A donor in a prolate valley

The masses along x, y and z are 1, 1 and 20. In effective atomic units H = ½p_x² + ½p_y² + 0.025p_z² − 1/r. Enclose E, the third level with L_z = m = 1 and odd parity under z → −z, in the 3D continuum.

Bounds are rounded outwards (lower ones down, upper ones up). Gaps and percentages come from the printed numbers.

Lowering every inverse mass to 0.05 leaves a Coulomb level with n = 5, so E ≥ −1/(2·0.05·5²) ≥ −0.40000.

To prove E ≥ ε, show that H − ε has at most two negative eigenvalues. For a share t of the kinetic energy, write H − ε = [t(p² + λ²)/2 − 1/r] + W. The bracket is diagonal in the Sturmians, which are Coulomb functions with the common exponent λ and ⟨1/r⟩ = 1. Its entries are tλn − 1, with n = radial nodes + ℓ + 1, so only the first few are negative. W is a sum of squares ‖Xψ‖². Projecting each Xψ on a few Sturmians can only lower it, and leaves a finite matrix (Bazley–Fox).

Take t = 0.05, λ = 2.5 and ε = −0.15626, so that W = 0.475(p_x² + p_y²) + 0.00001. Drop the last term, which is positive. Let c₁ to c₉ be ψ's coefficients on (nℓ) = 3d, 4d, 5d, 5g, 6d, 6g, 7d, 7g, 7i. The bracket is nonnegative on all others, and on these it gives
  −0.625c₁² − 0.5c₂² − 0.375c₃² − 0.375c₄² − 0.25c₅² − 0.25c₆² − 0.125c₇² − 0.125c₈² − 0.125c₉².
Projected on n ≤ 6, the term in p_x² + p_y² adds
  2.025(c₁ + 0.3927c₂ − 0.04160c₃ + 0.5225c₄ − 0.08151c₅ + 0.1983c₆ − 0.04076c₇ + 0.07750c₈)²
  + 2.284(c₂ + 0.4498c₃ − 0.03060c₄ − 0.2076c₅ + 0.5049c₆ − 0.1038c₇ + 0.1974c₈)²
  + 2.284(c₃ − (√6/36)c₄ + (5√6/46)c₅ − (√15/138)c₆ − (13√6/138)c₇ + 0.4388c₈)²
  + 2.364(c₄ + (6√10/215)c₆ − 0.09721c₈ + 0.6679c₉)²
  + 1.328(c₅ − (√10/30)c₆ + (2/3)c₇ − (√55/30)c₈)²
  + 0.7733(c₆ + (√22/11)c₈ − (√770/154)c₉)²
  + 0.5938(c₇)²
  + 0.5938(c₈)²
  + 0.5938(c₉)².
The sum has the diagonal 1.40, 2.10, 2.37, 2.55, 1.35, 1.22, 1.21, 1.25, 1.55. Eliminating c₉ down to c₁ gives the pivots 1.55, 1.22, 1.00, 0.950, 0.653, 0.779, 0.524, −0.050, 3.48. With only one negative pivot, E ≥ −0.15626.

Now every square is projected on n ≤ N + 1 and ℓ ≤ max ℓ + 1. The upper bound is Rayleigh–Ritz's on n ≤ N, with its own λ, and both are checked in interval arithmetic.
N | max ℓ | functions | λ | t | lower | upper | gap/binding | seconds, given λ
5 | 4 | 4 | 2.6 | 0.049 | −0.166 | −0.035 | 1.9 | 0.07
7 | 6 | 9 | 2.6 | 0.039 | −0.132 | −0.047 | 1.2 | 0.07
9 | 8 | 16 | 2 | 0.046 | −0.093 | −0.055 | 0.54 | 0.08
12 | 11 | 30 | 1.5 | 0.049 | −0.0798 | −0.0655 | 0.20 | 0.08
16 | 12 | 54 | 1.5 | 0.049 | −0.0742 | −0.0681 | 0.087 | 0.09
22 | 14 | 98 | 2 | 0.035 | −0.0720 | −0.0692 | 0.040 | 0.1
30 | 17 | 168 | 1.5 | 0.049 | −0.07088 | −0.06985 | 0.015 | 0.2
42 | 21 | 310 | 1.5 | 0.049 | −0.070431 | −0.07024 | 0.0027 | 0.4
58 | 26 | 572 | 1.5 | 0.049 | −0.070351 | −0.070338 | 1.8e-4 | 1
λ and t are only roughly tuned in each row, so a row can do worse than an earlier bound. The binding energy obeys 0.070338 ≤ −E ≤ 0.070351, and relative gaps use its lower end. The earlier lower bounds fall short of the best upper one by 469% (heaviest mass) and 122% (the worked projection).

At N = 42 and ε = −0.070431, W = 0.4755(p_x² + p_y²) + 0.0005p_z² + 0.015306. Without the term in p_x² + p_y², the bound is −0.41; without p_z², the bound is −0.07093.

Keeping only the lowest angular momenta, at N = 42 and the same λ, with t searched afresh:
max ℓ | its weight in ψ at N = 58 (uncertified) | lower | upper
2 | 0.4197 | none found | −0.0337
4 | 0.2232 | none found | −0.0466
6 | 0.1750 | none found | −0.0562
8 | 0.0989 | none found | −0.0624
10 | 0.0471 | −0.0787 | −0.0661

The best Ritz function's moments (uncertified) are ⟨1/r⟩ ≈ 0.141, ⟨x² + y²⟩ ≈ 62.1, ⟨z²⟩ ≈ 27.2, ⟨p_x² + p_y²⟩ ≈ 0.0925 and ⟨p_z²⟩ ≈ 0.963.

Other levels, bounded the same way:
sector | level | lower | upper | level − E ≥ | ≤
m = 0, even in z | 1 | −1.051166 | −1.051143 | −0.980828 | −0.980792
m = 0, odd in z | 1 | −0.512649 | −0.512641 | −0.442311 | −0.442290
m = 1, even in z | 1 | −0.184272 | −0.184270 | −0.113934 | −0.113919
m = 1, odd in z | 1 | −0.135505 | −0.135503 | −0.065167 | −0.065152

Varying the mass along z:
mass along z | binding at least | at most
6 | 0.044478 | 0.044480
14 | 0.061980 | 0.061984
20 | 0.070338 | 0.070351
28 | 0.07856 | 0.07873